A gap from dropping squares of the density: one C–H σ bond and one Ge–C π bond of germene

Germene (CH₄Ge, SMILES C=[GeH2]). Bond lengths in Å: C–Ge 1.80; C–H4 1.08. We keep 4 electrons in 4 localized RHF/def2-SVP orbitals, and freeze the other 38. Filled in the mean field: 1 = σ(C–H4), 2 = π(C–Ge). Empty: 3 = π*(C–Ge), 4 = σ*(C–H4).
H = Σ h_pq E_pq + ½ Σ (pq|rs) (E_pq E_rs − δ_qr E_ps), where E_pq = a†_p↑ a_q↑ + a†_p↓ a_q↓. It is defined by these rounded integrals, in millihartree, with h_pq = h_qp and (pq|rs) = (qp|rs) = (rs|pq). Any others are small, and are set to zero.
h11 = −2060, h22 = −1366, h33 = −1145, h44 = −1165, h12 = −8, h13 = 8, h14 = −119, h23 = −304, h24 = −12, h34 = −13
(11|11) = 696, (11|22) = 353, (11|33) = 343, (11|44) = 638, (22|22) = 369, (22|33) = 356, (22|44) = 350, (33|33) = 367, (33|44) = 342, (44|44) = 640
(12|12) = 19, (13|13) = 20, (14|14) = 151, (23|23) = 111, (24|24) = 13, (34|34) = 16
(11|12) = −1, (11|13) = −6, (11|14) = 4, (11|23) = 131, (11|24) = 10, (11|34) = 1, (22|12) = 4, (22|13) = 2, (22|14) = 64, (22|23) = 60, (22|24) = −2, (33|12) = 3, (33|13) = 1, (33|14) = 70, (33|23) = 45, (33|24) = −2, (33|34) = −1, (44|12) = −2, (44|13) = −5, (44|14) = −7, (44|23) = 130, (44|24) = 7
(12|13) = 19, (12|14) = 6, (12|23) = 6, (12|24) = 12, (12|34) = 14, (13|14) = 3, (13|23) = 5, (13|24) = 13, (13|34) = 16, (14|23) = 42, (14|24) = −4, (14|34) = −3, (23|24) = 3, (23|34) = 2, (24|34) = 13

The aim is a proved window on the lowest singlet level, with a gap that comes from an operator below H whose levels can be written down. The exact low levels and their states were computed first, by diagonalization. No proof relies on them, but they were used to pose the problem, and help to choose where to start, which bounds to try or keep and when to stop. A ket such as |2ud0⟩ is the normalized, spin-adapted configuration with those occupations n1, n2, …, where u and d are single electrons that raise and lower the running spin by ½ (Condon–Shortley phases, creators in orbital order). Numbers are shown rounded, so 0.00 need not be exactly zero, and bounds are rounded outwards. Any number whose inputs aren't all shown comes from unrounded values, and a list of the lowest or largest may stop within a tie.

Setting up
E₁ ≤ E₂ ≤ … are the levels of H on the 20 singlet configurations of 4 electrons.
Measure energies from ⟨2200|H|2200⟩ = 2h11 + 2h22 + (11|11) + (22|22) + 4(11|22) − 2(12|12) = −2·2060 − 2·1366 + 696 + 369 + 4·353 − 2·19 = −4413. The mean field of |2200⟩, F_pq = h_pq + Σ_r n_r [(pq|rr) − ½(pr|rq)], has F11 = −677, F22 = −310, F33 = 122, F44 = 647 and F34 = −17, with the rest at most 5 in size.
The lowest diagonal energies:
  |2200⟩ at 0
  ⟨2ud0|H|2ud0⟩ = F33 − F22 − (22|33) + 2(23|23) = 122 + 310 − 356 + 2·111 = 298 (π → π*)
  ⟨2020|H|2020⟩ = 2F33 − 2F22 + (22|22) + (33|33) − 4(22|33) + 2(23|23) = 2·122 + 2·310 + 369 + 367 − 4·356 + 2·111 = 398 (π² → π*²)
  ⟨u2d0|H|u2d0⟩ = F33 − F11 − (11|33) + 2(13|13) = 122 + 677 − 343 + 2·20 = 496 (σ → π*)

A trial state for E₁
Let ψ be the normalized lowest state in a trial space of selected configurations, with the mean μ (an upper bound), the residual r = (H − μ)ψ and the variance σ² = |r|². Select |2200⟩. Then μ = 0.0 and σ² = 41400. Adding a configuration f, with residual r and Δ = H_ff − μ, should lower μ by the second-order gain √(Δ²/4 + r²) − Δ/2 ≈ r²/Δ. Each addition cancels its share of σ², but brings new residuals.
Candidates to add:
  |2020⟩: r = 111, Δ = 398, gain 29, share 30%
  |uudd⟩: r = 50, Δ = 1171.5, gain 2.1, share 6%
  |udud⟩: r = −55, Δ = 946.5, gain 3.2, share 7%
  |0202⟩ (σ² → σ*²): r = 151, Δ = 1734, gain 13, share 55%
Add |2020⟩ and |0202⟩, the best two of these for μ. Then μ = −40.9 and σ² = 5540. If the first level is E and the second is at least β > μ, then ⟨(H − E)(H − β)⟩ ≥ 0 gives Temple's bound E ≥ μ − σ²/(β − μ), whose last term is the loss.

Dropping every square
For any occupations ν, put ρ_pp = n_p − ν_p and, for p < q, ρ_pq = E_pq + E_qp. With a and b running over these pairs, H = c + Σ u_a ρ_a + W, where W = ½ Σ (a|b) ρ_a ρ_b and u_pq = h_pq + Σ_r [ν_r (pq|rr) − ½(pr|rq)]. Any part of W with a positive definite matrix is a sum of squares and can be dropped, as in Onsager's argument.
Take ν from |2200⟩, so that u_pq = F_pq + ½ Σ_r (ν_r − 1)(pr|rq):
  u11 = −677 + ½(696 + 19 − 20 − 151) = −405
  u22 = −310 + ½(19 + 369 − 111 − 13) = −178
  u33 = 122 + ½(20 + 111 − 367 − 16) = −4
  u44 = 647 + ½(151 + 13 − 16 − 640) = 401
  u12 = −4, u13 = 1, u14 = 4.5, u23 = 9.5, u24 = −2.5, u34 = −13.5
There W has the mean ½ Σ (pq|pq)⟨ρ_pq²⟩ = 20 + 151 + 111 + 13 = 295, so c = −295. The matrix (a|b) is positive definite, by an exact check, so W ≥ 0. That leaves the one-electron operator 871 + Σ u_pq E_pq. Rotating the orbitals to diagonalize u turns its diagonal into −405.1, −178.5, −3.9 and 401.5. The lowest fillings in this sector:
  2200, one singlet: 871 − 2·405.1 − 2·178.45 = −296.1
  2110, one singlet: −296.1 + 178.45 − 3.94 = −121.6
  2020, one singlet: −296.1 + 2·178.45 − 2·3.94 = 52.9
So E₁ ≥ −297 and E₂ ≥ −122. With β = −122, which isn't above μ, there's no bound yet.

Keeping squares within bonds
To keep more, split the orbitals into pieces, and keep back from W some squares within single pieces. Borrow ½ε ρ_pq² for each pair across pieces, with ε the least whole number that makes the rest positive definite given Σ ρ_pp = 0. For such a pair u ρ_pq − ½ε ρ_pq² ≥ −(|u| + ε) m, where m can be n_p + n_q, 2 or 4 − n_p − n_q, and we take these for ν_p + ν_q below, at and above 2. What remains is a sum of independent pieces, whose levels add.
The pieces are (1,4) and (2,3). With nothing kept, ε = 0 and level 2 is β = −146, with the second singlet of (2,3). Each round scans a grid of multiples for each square, and a grid of changes to all of them at once. Each row is the best of one scan.
Changing these multiples of squares, with any others as they were (a negative one is borrowed):
  40ρ14²: ε = 1, β = −76
  30(ρ23 − 0.1(ρ33 − ρ22))²: ε = 1, β = −31
  −100(ρ11 + ρ44)²: ε = 0, β = −146
  25ρ14², 25(ρ23 − 0.1(ρ33 − ρ22))² and −50(ρ11 + ρ44)²: ε = 0, β = 4
Keep 25ρ14², 25(ρ23 − 0.1(ρ33 − ρ22))² and −50(ρ11 + ρ44)². Level 2 then has the second singlet of (2,3).
Changing these multiples of squares:
  30ρ14²: ε = 1, β = 7
  20(ρ23 − 0.1(ρ33 − ρ22))²: ε = 0, β = −16
  −100(ρ11 + ρ44)²: ε = 0, β = 4
  30ρ14², 30(ρ23 − 0.1(ρ33 − ρ22))² and −100(ρ11 + ρ44)²: ε = 1, β = 27
Keep 30ρ14², 30(ρ23 − 0.1(ρ33 − ρ22))² and −100(ρ11 + ρ44)². Level 2 then has the second singlet of (2,3). Another round finds nothing worth keeping.
Keeping 30ρ14² + 30(ρ23 − 0.1(ρ33 − ρ22))² − 100(ρ11 + ρ44)², an exact check allows ε = 1. The pairs across pieces take c to −306 and the u_pp to −400, −173, −18.5 and 386.5. Each piece's levels, for 0, 1, 2, … electrons:
  (1,4): 400; 330, 1117; singlets 58, 906, 1635 and triplet 786.5; 316, 1103; 373
  (2,3): 347; 203, 360; singlets 49, 275, 386 and triplet 156; 12, 169; −36
The lowest sums that can be a singlet:
  nothing excited: −306 + 57.7 + 48.7 = −199.6
  the second singlet of (2,3): −306 + 57.7 + 274.8 = 26.5
  one electron in (1,4) and three electrons in (2,3): −306 + 329.97 + 11.76 = 35.7
So E₁ ≥ −200 and E₂ ≥ 26. With β = 26, E₁ ≥ −40.9 − 5540/66.9 = −124.

Keeping the Coulomb terms
For a diagonal bound, keep back C = ½κ Σ (pp|qq) ρ_pp ρ_qq − ½η Σ ρ_pp² from W, and borrow ½ε ρ_pq² for each p < q, with ε large enough that the rest is positive definite given Σ ρ_pp = 0. Since ρ_pq is at most m = 2 − |n_p + n_q − 2| in size, H is at least the diagonal B = c + Σ u_pp ρ_pp + C − Σ |u_pq| m − ½ε Σ m². Scan 21 pairs of κ and η. With β for level 2 of B, these rows have the best pair and some others:
  κ = 0 and η = 0: ε = 0, β = −170
  κ = 0.5 and η = 0: ε = 6, β = −200
  κ = 0.8 and η = 0: ε = 138.5, β = −1080
  κ = 1 and η = 5: ε = 2133, β = −24947
  κ = 1 and η = 10: ε = 1023.5, β = −11643
  κ = 1 and η = 20: ε = 469.5, β = −5015
  κ = 1 and η = 40: ε = 192.5, β = −1731
With κ = 0 and η = 0, an exact check allows ε = 0, and B is lowest in this sector for these occupations:
  2200, one singlet: −295 + 0 + 0 − 35 + 0 = −330
  2110, one singlet: −295 + 174 + 0 − 49 + 0 = −170
  2020, one singlet: −295 + 348 + 0 − 63 + 0 = −10
So E₁ ≥ −330 and E₂ ≥ −170. With β = −170, which isn't above μ, there's no bound yet.

Giving the squares back to the lowest configurations
On |2200⟩, |2ud0⟩, |2020⟩, |u2d0⟩ and |ud20⟩, B is −330, −170, −10, 67.5 and 227.5, whereas H_ff is 0, 298, 398, 496 and 703. On the rest, B ≥ 245. Of six such sets of lowest configurations that were tried, this one best combines a wide gap with a small matrix.
Let i and j run over a model space, and on the span of the other configurations let H be at least a diagonal matrix with entries b_f > e. Completing the square in their amplitudes folds them into the effective Hamiltonian M_ij = H_ij − Σ_f H_if H_fj/(b_f − e) (Löwdin's partitioning). As H − e has no more negative eigenvalues than M − e, and M falls as e rises, level k is at least the lesser of e and M's k-th eigenvalue.
Fold into |2200⟩, |2ud0⟩, |2020⟩, |u2d0⟩ and |ud20⟩, with b_f = B_f and e = 230. This e is a round value near the best one, which was found numerically. The largest terms:
  |2u0d⟩: couplings 0, −11, 2.8, 12, −16; H_ff = 633, b_f − e = 15.5
  |u20d⟩: couplings 1.4, 70, 0, −12, −2; H_ff = 988, b_f − e = 232
  |uudd⟩: couplings 50, 3.7, 73, 9.8, 0; H_ff = 1171.5, b_f − e = 385
  |0202⟩: couplings 151, 0, 0, −4.2, 0; H_ff = 1734, b_f − e = 1024
  |0ud2⟩: couplings 0, 151, 0, 4, 3; H_ff = 2034, b_f − e = 1212
  |0022⟩: couplings 0, 0, 151, 0, −5.7; H_ff = 2136, b_f − e = 1400
Then:
  M11 = 0 − 151²/1024 − 55²/385 − 50²/385 − … = −39
  M22 = 298 − 70²/232 − 151²/1212 − 71²/580 − … = 238
  M33 = 398 − 151²/1400 − 73²/385 − 21²/175.5 − … = 362
  M44 = 496 − 83²/629.5 − 12²/15.5 − 12²/175.5 − … = 473
  M45 = 106 + 12·16/15.5 + 83·14/629.5 + 16·81/817.5 + … = 124
M's lower triangle:
  |2200⟩: −39
  |2ud0⟩: −2, 237.6
  |2020⟩: 98, −21, 362
  |u2d0⟩: 0.02, 26, −14, 473
  |ud20⟩: −10, −5, −7, 124, 675
Its eigenvalues are −62, 231, 383, 421 and 735. So E₂ ≥ 230. With β = 230, E₁ ≥ −40.9 − 5540/271 = −61.4.

Improving the trial state for E₁
Candidates to add:
  |uudd⟩ (σ π → π* σ*): r = 0.966·50 − 0.24·73 − 0.082·73 = 24.8, Δ = 1212, gain 0.51, share 11%
  |udud⟩: r = −0.966·55 + 0.24·14 + 0.082·14 = −49, Δ = 987, gain 2.4, share 43%
  |0220⟩: r = 0.966·20 − 0.24·19 − 0.082·16 = 13.4, Δ = 1370, gain 0.13, share 3%
  |0022⟩ (σ² π² → π*² σ*²): r = −0.244·151 − 0.082·111 = −46, Δ = 2177, gain 0.97, share 38%
Add |udud⟩ and |0022⟩, the best two of these for the window. Then μ = −44.40 and σ² = 725. So E₁ ≥ −44.397 − 725/274 = −47.05.

Result
So E₁ lies in [−47.05, −44.39], a window of 2.66. Diagonalization gives E₁ = −45.065 and E₂ = 270 (computed).
Temple's loss with each β, for the states with σ² = 5540 and 725:
  no squares kept, β = −122: no bound
  squares within bonds, β = 26: 83 and 10
  Coulomb terms, β = −170: no bound
  folding, β = 230: 20 and 2.6
  the exact E₂, β = 270: 18 and 2.3

A second case: 3 electrons in a doublet, with the same Hamiltonian

The aim is a proved window on the lowest doublet level, with a gap that comes from an operator below H whose levels can be written down. Again the exact levels and states were used to pose the problem, and help to choose where to start, which bounds to try or keep and when to stop.

Setting up
E₁ ≤ E₂ ≤ … are the levels of H on the 20 doublet configurations of 3 electrons.
Measure energies from ⟨2u00|H|2u00⟩ = 2h11 + h22 + (11|11) + 2(11|22) − (12|12) = −2·2060 − 1366 + 696 + 2·353 − 19 = −4103. The mean field of |2u00⟩ has F11 = −1020.5, F22 = −494.5, F33 = −178.5, F44 = 303.5, F14 = −57, F23 = −31 and F34 = −15.5, with the rest at most 7 in size.
The lowest diagonal energies:
  |2u00⟩ at 0
  ⟨20u0|H|20u0⟩ = F33 − F22 + ½(22|22) − (22|33) + ½(23|23) = −178.5 + 494.5 + ½·369 − 356 + ½·111 = 200 (π → π*)
  ⟨u200|H|u200⟩ = F22 − F11 + ½(22|22) − (11|22) + ½(12|12) = −494.5 + 1020.5 + ½·369 − 353 + ½·19 = 367 (σ → π)
  ⟨udu0|H|udu0⟩ = F33 − F11 − (11|33) + 1.5(12|12) + ½(13|13) = −178.5 + 1020.5 − 343 + 1.5·19 + ½·20 = 537.5 (σ → π*)

A trial state for E₁
Select |2u00⟩. Then μ = 0.0 and σ² = 37000.
Candidates to add:
  |20u0⟩: r = −61, Δ = 200, gain 17, share 10%
  |uu0d⟩ (σ → σ*): r = 62.5, Δ = 916, gain 4.2, share 11%
  |ud0u⟩: r = 53, Δ = 790, gain 3.5, share 8%
  |0u02⟩ (σ² → σ*²): r = 151, Δ = 1734, gain 13, share 62%
Add |20u0⟩, |ud0u⟩ and |0u02⟩, the best three of these for μ. Then μ = −31.7 and σ² = 4750. Choosing by gain gives μ = −30.9, σ² = 5080.

Dropping every square
Take ν from |2u00⟩, so that u_pq = F_pq + ½ Σ_r (ν_r − 1)(pr|rq):
  u11 = −1020.5 + ½(696 − 20 − 151) = −758
  u22 = −494.5 + ½(19 − 111 − 13) = −547
  u33 = −178.5 + ½(20 − 367 − 16) = −360
  u44 = 303.5 + ½(151 − 16 − 640) = 51
  u12 = −8, u13 = −1, u14 = −59.5, u23 = −50.5, u24 = −0.5, u34 = −13.5
There W has the mean ½ Σ (pq|pq)⟨ρ_pq²⟩ = ½·19 + 20 + 151 + ½·111 + ½·13 = 242.5, so c = −242.5. The matrix (a|b) is positive definite, by an exact check, so W ≥ 0. That leaves the one-electron operator 1820.5 + Σ u_pq E_pq. Rotating the orbitals to diagonalize u turns its diagonal into −762.7, −559.4, −347.7 and 55.8. The lowest fillings in this sector:
  2100, one doublet: 1820.5 − 2·762.7 − 559.4 = −264.3
  1200, one doublet: −264.32 + 762.7 − 559.45 = −61.1
  2010, one doublet: −264.3 + 559.45 − 347.65 = −52.5
So E₁ ≥ −265 and E₂ ≥ −62. With β = −62, which isn't above μ, there's no bound yet.

Keeping squares within bonds
The pieces are (1,4), orbital 2 and orbital 3. With nothing kept, ε = 0 and level 2 is β = −148, with one electron in (1,4) and two electrons in orbital 2.
Changing these multiples of squares:
  35ρ14²: ε = 0, β = −113
  10(ρ11 + ρ44)²: ε = 0, β = −146
  10ρ22²: ε = 1, β = −145
  −10ρ33²: ε = 0, β = −156
  40ρ14²: ε = 1, β = −115
Keep 35ρ14². Level 2 then has one electron in (1,4) and two electrons in orbital 2.
Changing these multiples of squares:
  40ρ14²: ε = 1, β = −115
  25(ρ11 + ρ44)²: ε = 1, β = −95
  −10ρ22²: ε = 0, β = −123
  −25ρ33²: ε = 0, β = −113
Keep 25(ρ11 + ρ44)². Level 2 then has one electron in (1,4) and two electrons in orbital 2.
Changing these multiples of squares:
  30ρ14²: ε = 0, β = −93
  10(ρ11 + ρ44)²: ε = 1, β = −110
  −10ρ22²: ε = 1, β = −105
  −10ρ33²: ε = 0, β = −88
  40ρ14², 0(ρ11 + ρ44)², −25ρ22² and −25ρ33²: ε = 0, β = −133
Keep −10ρ33². Level 2 then has no electrons in orbital 2 and one electron in orbital 3.
Changing these multiples of squares:
  40ρ14²: ε = 2, β = −97
  10(ρ11 + ρ44)²: ε = 0, β = −103
  10ρ22²: ε = 0, β = −78
  0ρ33²: ε = 1, β = −95
Keep 10ρ22². Level 2 then has no electrons in orbital 2 and one electron in orbital 3.
Keeping 35ρ14² + 25(ρ11 + ρ44)² + 10ρ22² − 10ρ33², an exact check allows ε = 0. The pairs across pieces take c to −303.5 and the u_pp to −750, −590, −424 and 37. Each piece's levels, for 0, 1, 2, … electrons:
  (1,4): 1600; 806, 1601; singlets 59, 924, 1658 and triplet 787; 93, 888; 174
  orbital 2: 600; 0; −580
  orbital 3: 0; −434; −888
The lowest sums that can be a doublet:
  nothing excited: −303.5 + 59.4 + 0 + 0 = −244.1
  no electrons in orbital 2 and one electron in orbital 3: −303.5 + 59.4 + 600 − 434 = −78.1
  one electron in (1,4) and two electrons in orbital 2: −303.5 + 805.5 − 580 + 0 = −78.0
So E₁ ≥ −245 and E₂ ≥ −79. With β = −79, which isn't above μ, there's no bound yet.

Keeping the Coulomb terms
Scan 21 pairs of κ and η. With β for level 2 of B, these rows have the best pair and some others:
  κ = 0 and η = 0: ε = 0, β = −255.5
  κ = 0.5 and η = 0: ε = 6, β = −282.5
  κ = 0.8 and η = 0: ε = 138.5, β = −1008
  κ = 1 and η = 5: ε = 2133, β = −15851
  κ = 1 and η = 10: ε = 1023.5, β = −7535
  κ = 1 and η = 20: ε = 469.5, β = −3390
  κ = 1 and η = 40: ε = 192.5, β = −1342
With κ = 0 and η = 0, an exact check allows ε = 0, and B is lowest in this sector for these occupations:
  2100, one doublet: −242.5 + 0 + 0 − 180 + 0 = −422.5
  2010, one doublet: −242.5 + 187 + 0 − 200 + 0 = −255.5
  1200, one doublet: −242.5 + 211 + 0 − 170.5 + 0 = −202
So E₁ ≥ −423 and E₂ ≥ −256. With β = −256, which isn't above μ, there's no bound yet.

Giving the squares back to the lowest configurations
On |2u00⟩, |20u0⟩, |u200⟩, |uud0⟩, |udu0⟩ and |u020⟩, B is −422.5, −255.5, −202, −37, −37 and 146, whereas H_ff is 0, 200, 367, 630.5, 537.5 and 786. On the rest, B ≥ 263. Of five such sets of lowest configurations that were tried, this one best combines a wide gap with a small matrix.
Fold into |2u00⟩, |20u0⟩, |u200⟩, |uud0⟩, |udu0⟩ and |u020⟩, with b_f = B_f and e = 150. This e is a round value near the best one, which was found numerically. The largest terms:
  |200u⟩: couplings 2, −14, −12, −16, 11, −16; H_ff = 639, b_f − e = 114
  |uu0d⟩: couplings 62, −51, −4.9, −9, 0, 2.4; H_ff = 916, b_f − e = 215.5
  |ud0u⟩: couplings 53, −9.9, 11, 0, −15, −1.4; H_ff = 790, b_f − e = 215.5
  |u0ud⟩: couplings −51, 55, 3.7, −3, −1.7, −16; H_ff = 1119.5, b_f − e = 396.5
  |u0du⟩: couplings −11, 54, −2.1, 8.7, 1, 13; H_ff = 992.5, b_f − e = 396.5
  |0u02⟩: couplings 151, 0, 4, 3.7, 2.1, 0; H_ff = 1734, b_f − e = 1020.5
  |00u2⟩: couplings 0, 151, 0, 0, −5.7, 3; H_ff = 1936, b_f − e = 1227.5
Then:
  M11 = 0 − 151²/1020.5 − 62²/215.5 − 53²/215.5 − … = −65
  M22 = 200 − 151²/1227.5 − 51²/215.5 − 55²/396.5 − … = 148
  M33 = 367 − 50²/617 − 12²/114 − 11²/215.5 − … = 360
  M44 = 630.5 − 51²/437 − 16²/114 − 36²/825 − … = 619
  M12 = −61 + 62·51/215.5 + 51·55/396.5 + 19·19/134.5 + … = −31
M's lower triangle:
  |2u00⟩: −64.6
  |20u0⟩: −31, 148
  |u200⟩: 5, −9, 360
  |uud0⟩: −1, −12, −141, 619
  |udu0⟩: 9, −11, 108, −75, 532
  |u020⟩: −7, −4, 106, −183, 79, 777
Its lowest eigenvalues are −69, 151, 277, 483 and 545. So E₂ ≥ 150. With β = 150, E₁ ≥ −31.7 − 4750/181.7 = −57.9.

Improving the trial state for E₁
Candidates to add:
  |uu0d⟩: r = 0.963·62.5 − 0.25·51.4 − 0.081·91 − 0.056·120 = 33.2, Δ = 948, gain 1.2, share 23%
  |u0ud⟩ (σ π → π* σ*): r = −0.963·51.44 + 0.2511·55.1 + 0.0812·34.3 + 0.056·11.3 = −32.28, Δ = 1151, gain 0.90, share 22%
  |0u20⟩: r = 0.963·20 − 0.25·19 − 0.081·16 + 0.056·11 = 13.8, Δ = 1447, gain 0.13, share 4%
  |00u2⟩ (σ² π → π* σ*²): r = 0.251·151 + 0.081·57 + 0.056·39 = 44.7, Δ = 1968, gain 1.0, share 42%
Add |uu0d⟩, |u0ud⟩ and |00u2⟩, the best three of these for the window. Then μ = −34.88 and σ² = 730. So E₁ ≥ −34.877 − 730/185 = −38.83.

Result
So E₁ lies in [−38.83, −34.87], a window of 3.96. Diagonalization gives E₁ = −35.597 and E₂ = 190 (computed).
Temple's loss with each β, for the states with σ² = 4750 and 730:
  no squares kept, β = −62: no bound
  squares within bonds, β = −79: no bound
  Coulomb terms, β = −256: no bound
  folding, β = 150: 26 and 3.9
  the exact E₂, β = 190: 21 and 3.2